A spin-1 Coulomb problem with Rashba coupling

In effective atomic units, H = ½p² + 0.4(S_xp_y − S_yp_x) − 1/r, with spin-1 matrices S. Enclose E, the lowest level with J_z = L_z + S_z = 1 and even parity in z, in the 3D continuum.

Bounds are rounded outwards (lower ones down, upper ones up), and each ε up to which W ≥ 0 is proved is rounded down. Gaps and percentages come from the printed numbers.

Without the attraction, H₀ has the lowest band ½p² − √((0.4p_y)² + (0.4p_x)²). Its minimum is at |p| = 0.4, where the energy is E₀ = −0.4²/2 = −0.08.

Absorbing the coupling into a matrix gauge field costs at most (0.16 + 0.16)/2, so the diamagnetic inequality gives E ≥ −0.5 − 0.16 = −0.66. Giving 0.355p² to the attraction puts its lowest level in this sector, n = 1, at −0.5/0.71. Then the band of H₀ − 0.355p² starts at −0.4²/0.58 = −8/29. Together, E ≥ −0.9801. From above, the trial function e^(−λr) with nℓ, m, spin = 1s, 0, +1 has ⟨H⟩ = 0.5λ² − λ, and λ = 1 gives E ≤ −0.5.

To prove E ≥ ε, show that H − ε has no negative eigenvalue. For a share t of the kinetic energy, write H − ε = [t(p² + λ²)/2 − 1/r] + W. The bracket is diagonal in the Sturmians, which are Coulomb functions with the common exponent λ and ⟨1/r⟩ = 1. Its entries are tλn − 1, with n = radial nodes + ℓ + 1, so only the first few are negative. If W ≥ 0, then W ≥ WP(PWP)⁻¹PW for any projector P (Aronszajn), and with P on a few Sturmians that leaves a finite matrix. For one function φ, with w = ⟨s, Wφ⟩ on each Sturmian s, the determinant changes sign, so that one negative eigenvalue is lifted, if ⟨φ, Wφ⟩ + Σw²/(tλn − 1) < 0. Sturmians left out of a table have w = 0.

Take t = 0.65, λ = 1.1 and ε = −0.638. Then the band of H₀ − 0.325p² starts at −0.4²/0.7 = −8/35. That is at least ε + tλ²/2 = −0.24475, so W ≥ 0. For the single Sturmian φ with nℓ, m, spin = 1s, 0, +1,
  Wφ = [0.385/r + 0.033 + 0.4(S_xp_y − S_yp_x)]φ.
The table has each operator's element between s and φ at λ = 1. By scaling, w is their sum with the weights 0.033/1.1 = 0.03 and 0.4, plus 0.385 for s = φ.
s (nℓ, m, spin) | overlap | S_xp_y − S_yp_x | w | tλn − 1 | w²/(tλn − 1)
1s, 0, +1 | 1 | 0 | 0.4150 | −0.285 | −0.6043
2s, 0, +1 | −√2/2 | 0 | −0.02121 | 0.43 | 0.0010
2p, 1, 0 | 0 | −√2/2 | −0.2828 | 0.43 | 0.1860
The last column and ⟨φ, Wφ⟩ = 0.4150 add up to −0.0023 < 0. That lifts the bracket's only negative entry, so E ≥ −0.638.

A mixture φ = Σ c·s does better, at t = 0.61, λ = 1.1 and ε = −0.588. Then the band of H₀ − 0.305p² starts at −0.4²/0.78 = −8/39. That covers ε + tλ²/2 = −0.21895. With ⟨X⟩ for ⟨s, Xφ⟩ at λ = 1.1,
  w = ⟨s, Wφ⟩ = 0.429·n·c − 0.017⟨1⟩ + 0.4⟨S_xp_y − S_yp_x⟩.
s (nℓ, m, spin) | c | ⟨1⟩ | ⟨S_xp_y − S_yp_x⟩ | w | tλn − 1 | w²/(tλn − 1)
1s, 0, +1 | 15 | 13.64 | −2.828 | 5.072 | −0.329 | −78.19
2s, 0, +1 | 0 | −9.642 | 0 | 0.1639 | 0.342 | 0.079
2p, 1, 0 | 4 | 7.273 | −12.02 | −1.500 | 0.342 | 6.579
3s, 0, +1 | 0 | 0 | 1.633 | 0.6532 | 1.013 | 0.42
3p, 1, 0 | 0 | −3.636 | 0 | 0.06181 | 1.013 | 0.0038
3d, 2, −1 | 1 | 2.727 | −5.657 | −1.022 | 1.013 | 1.031
3d, 0, +1 | 0 | 0 | −2.3094 | −0.9238 | 1.013 | 0.8425
4p, 1, 0 | 0 | 0 | 0.4472 | 0.1789 | 1.684 | 0.019
4d, 2, −1 | 0 | −1.113 | 0 | 0.01892 | 1.684 | 2.1e-4
4f, 1, 0 | 0 | 0 | −0.5477 | −0.2191 | 1.684 | 0.029
Here Σ cw = 69.06 and the last column sums to −69.19. Their total is negative, so E ≥ −0.588.

Now P takes all Sturmians with n ≤ N. The upper bound is Rayleigh–Ritz's in the same shells, with its own λ, and both are checked in interval arithmetic.
N | functions | λ | t | lower | upper | gap/binding | seconds, given λ
1 | 1 | 1.1 | 0.65 | −0.637 | −0.500 | 0.27 | 0.007
2 | 3 | 1.1 | 0.62 | −0.5892 | −0.572 | 0.034 | 0.008
3 | 7 | 1.1 | 0.619 | −0.58531 | −0.58457 | 0.0015 | 0.009
5 | 19 | 1.1 | 0.619 | −0.58511055 | −0.5851082 | 4.7e-6 | 0.01
7 | 37 | 1.1 | 0.61 | −0.5851100359 | −0.5851100299 | 1.2e-8 | 0.01
The binding energy obeys 0.5051100299 ≤ E₀ − E ≤ 0.5051100359, and relative gaps use its lower end. The earlier lower bounds fall short of the best upper one by 15% (diamagnetic inequality), 78% (shared kinetic energy), 10% (one-function projection) and 0.57% (mixture).

Perturbation theory from −1/2 adds −0.08 (ℓ = 1) at second order. Its total, −0.58000, is above the best upper bound by 1.0% of the binding energy.

At N = 3 and λ = 1.1, a small t leaves more Sturmians with tλn < 1, and a large t makes W ≥ 0 fail sooner:
t | 1/(tλ) | W ≥ 0 is proved up to ε = | lower
0.06 | 15.2 | −0.1215 | none found
0.2 | 4.55 | −0.2210 | none found
0.3 | 3.03 | −0.2958 | −0.5894
0.619 | 1.47 | −0.5845 | −0.58531
0.8 | 1.14 | −0.8840 | −0.885

The best Ritz function's moments (uncertified), with the first trial's in brackets, are ⟨1/r⟩ ≈ 0.992 (1.00), ⟨r⟩ ≈ 1.52 (1.50), ⟨S_xp_y − S_yp_x⟩ ≈ −0.445 (0) and ⟨S_z⟩ ≈ 0.831 (1.00). The weights of ℓ = 0, 1 and 2 are 0.8420, 0.1408 and 0.0168, with the rest at higher ℓ.

Varying a factor on the coupling:
factor | E₀ | binding at least | at most
0.3 | −0.0072 | 0.50005 | 0.50006
0.7 | −0.0392 | 0.50137 | 0.50138
1 | −0.08 | 0.50511 | 0.50512
1.4 | −0.1568 | 0.51578 | 0.51579

The sector's lowest level of H + g(S_xp_y − S_yp_x) is concave in g, and its slope is the mean ⟨S_xp_y − S_yp_x⟩. So the chords between lower bounds at ±g and E ≤ −0.5851100299 enclose that mean.
g | lower at g | lower at −g | mean ≥ | ≤
0.1 | −0.6359681880 | −0.5467875971 | −0.51 | −0.38
0.01 | −0.5896251555 | −0.5807206828 | −0.452 | −0.438
0.001 | −0.5855558815 | −0.5846654480 | −0.4459 | −0.4445